A moment hierarchy for spins 1/2 on a polyhedron of 4 triangles, 4 pentagons and 8 hexagons

All 26 sites have spin s = 1/2. H = Σ J Sᵢ·Sⱼ over 40 bonds:
J = 1 on the path 1–2–…–26, 1–6, 1–7, 2–9, 3–12, 4–22, 5–25, 7–26, 8–26, 10–24, 11–16, 13–21, 14–19, 15–19, 17–23, 18–20
It has 6.7×10⁷ states and 8 site symmetries. Enclose its ground-state energy E₀.

Bounds are rounded outwards (lower ones down, upper ones up). Gaps and percentages come from the printed bounds.

Luttinger–Tisza. As a matrix, J + diag(μ) ⪰ 0 for μ = 2.07 on {1,6,8,14,15,18,20,26}, 2.95 on {2,5,9,13,16,17,21,25}, 3 on {3,4,10,11,12,22,23,24} and 1.44 on {7,19}. Then H + ½Σ μSᵢ² is a sum of squares, and E₀ ≥ −½Σ μ s(s+1) = −½(8×2.07×0.75 + 8×2.95×0.75 + 8×3×0.75 + 2×1.44×0.75) ≥ −25.140. With s² instead, unentangled states have ⟨H⟩ ≥ −8.380.

Or split H into solvable pieces and their symmetry images, and add up the minima. S(A) sums the spins on the sites A:
  0.5 S₂·S(1,3,9) ≥ −0.5×(1/2)×(3/2 + 1) = −0.625 [8 images]
  0.5 S(1,6,7)² ≥ 0.5×(1/2)×(3/2) = 0.375; likewise S(7,8,26)², S(14,15,19)² and S(18,19,20)²
  0.5 S₂·S(1,3) ≥ −0.5×(1/2)×(1 + 1) = −0.5 [8 images]
  0.5 S₃·S(4,12) ≥ −0.5×(1/2)×(1 + 1) = −0.5 [8 images]
Pairs in several pieces get their full J: 2×0.5 = 1 on 1–2, 2–3, 2–9, 3–4, 3–12 (and pairs equivalent by symmetry). Subtract the squares' s(s+1) terms, 6×0.75 = 4.5. So E₀ ≥ −8×0.625 + 4×0.375 − 8×0.5 − 8×0.5 − 4.5 = −16. Luttinger–Tisza's optimum would make 0.5 S₂·S(1,3,9) ≈ −1.10, below its minimum.

Singlets on 1–6, 2–3, 4–22, 5–25, 7–26, 8–9, 10–24, 11–12, 13–21, 14–19, 15–16, 17–23, 18–20 give E₀ ≤ −13×0.75 = −9.75.

Matrix-product states of spin 0 keeping 10, 30, 100 and 300 multiplets (12 s) certify E₀ ≤ −12.902, −12.955, −12.957 and −12.957. From below, minimize ⟨H⟩ over moments that obey ⟨O†O⟩ ≥ 0 for O in a growing span of operators, and two commutator conditions that any ground state meets. Quadratics are Sᵢ·Sⱼ, Sᵢ×Sⱼ and the symmetric traceless tensors SᵢᵃSⱼᵇ. Gaps are relative to the best trial energy, −12.957:
  the identity and the 26 spins, which is Luttinger–Tisza with the best μ (49 moments, <0.1 s): E₀ ≥ −25.089, gap 94%
  + quadratics on the 40 bonds (352 moments, 0.2 s): E₀ ≥ −14.273, gap 10%
  + quadratics on 112 pairs within distance 2 (1949 moments, 5 s): E₀ ≥ −13.896, gap 7.2%
  + ⟨[H, Sᵢ·Sⱼ×Sₖ]⟩ = 0 on connected sites (1949 moments, 6 s): E₀ ≥ −13.892, gap 7.2%
  + ⟨[O†, [H, O]]⟩ ≥ 0 on bonds (1949 moments, 7 s): E₀ ≥ −13.722, gap 5.9%
So −0.5278 ≤ E₀/26 ≤ −0.4983. Entanglement gains at least −8.38 + 12.957 = 4.577, and the enclosure's width, 0.765, is 17% of that.

The quadratics gain 11.193 in reaching −13.896. That bound falls to −13.964 (under 1% of the gain lost) without Sᵢ·Sⱼ, falls to −14.331 (4% of the gain lost) without Sᵢ×Sⱼ and falls to −13.916 (under 1% of the gain lost) without the tensors.

Uncertified mean ⟨Sᵢ·Sⱼ⟩ in the last relaxation (trial state in brackets), for 64 of the 325 pairs:
  distance 1: −0.456 (−0.423) on 8 pairs like 1–2, −0.267 (−0.297) on 4 pairs like 1–6, −0.215 (−0.171) on 8 pairs like 1–7, −0.361 (−0.352) on 8 pairs like 2–3, −0.319 (−0.312) on 4 pairs like 2–9, −0.399 (−0.367) on 4 pairs like 3–4, −0.381 (−0.371) on 4 pairs like 3–12
  distance 2: 0.187 (0.175) on 8 pairs like 1–3
  distance 3: −0.168 (−0.161) on 8 pairs like 1–4
  distance 4: 0.159 (0.123) on 8 pairs like 1–11
The pieces' gap of 23% arises as the trial state's unrounded correlations give 0.5 S₂·S(1,3,9) ≈ −0.54 against −0.625, 0.5 S(1,6,7)² ≈ 0.49 against 0.375, 0.5 S₂·S(1,3) ≈ −0.39 against −0.5 and 0.5 S₃·S(4,12) ≈ −0.37 against −0.5.

With ⟨H⟩ at most the trial energy, quadratics and commutators certify that in any ground state ⟨Sᵢ·Sⱼ⟩, averaged over the 8 pairs like 1–7, is in [−0.324, −0.017], out of [−0.75, 0.25]. Likewise S(S+1) ≤ 11.8, so the total spin is at most 2.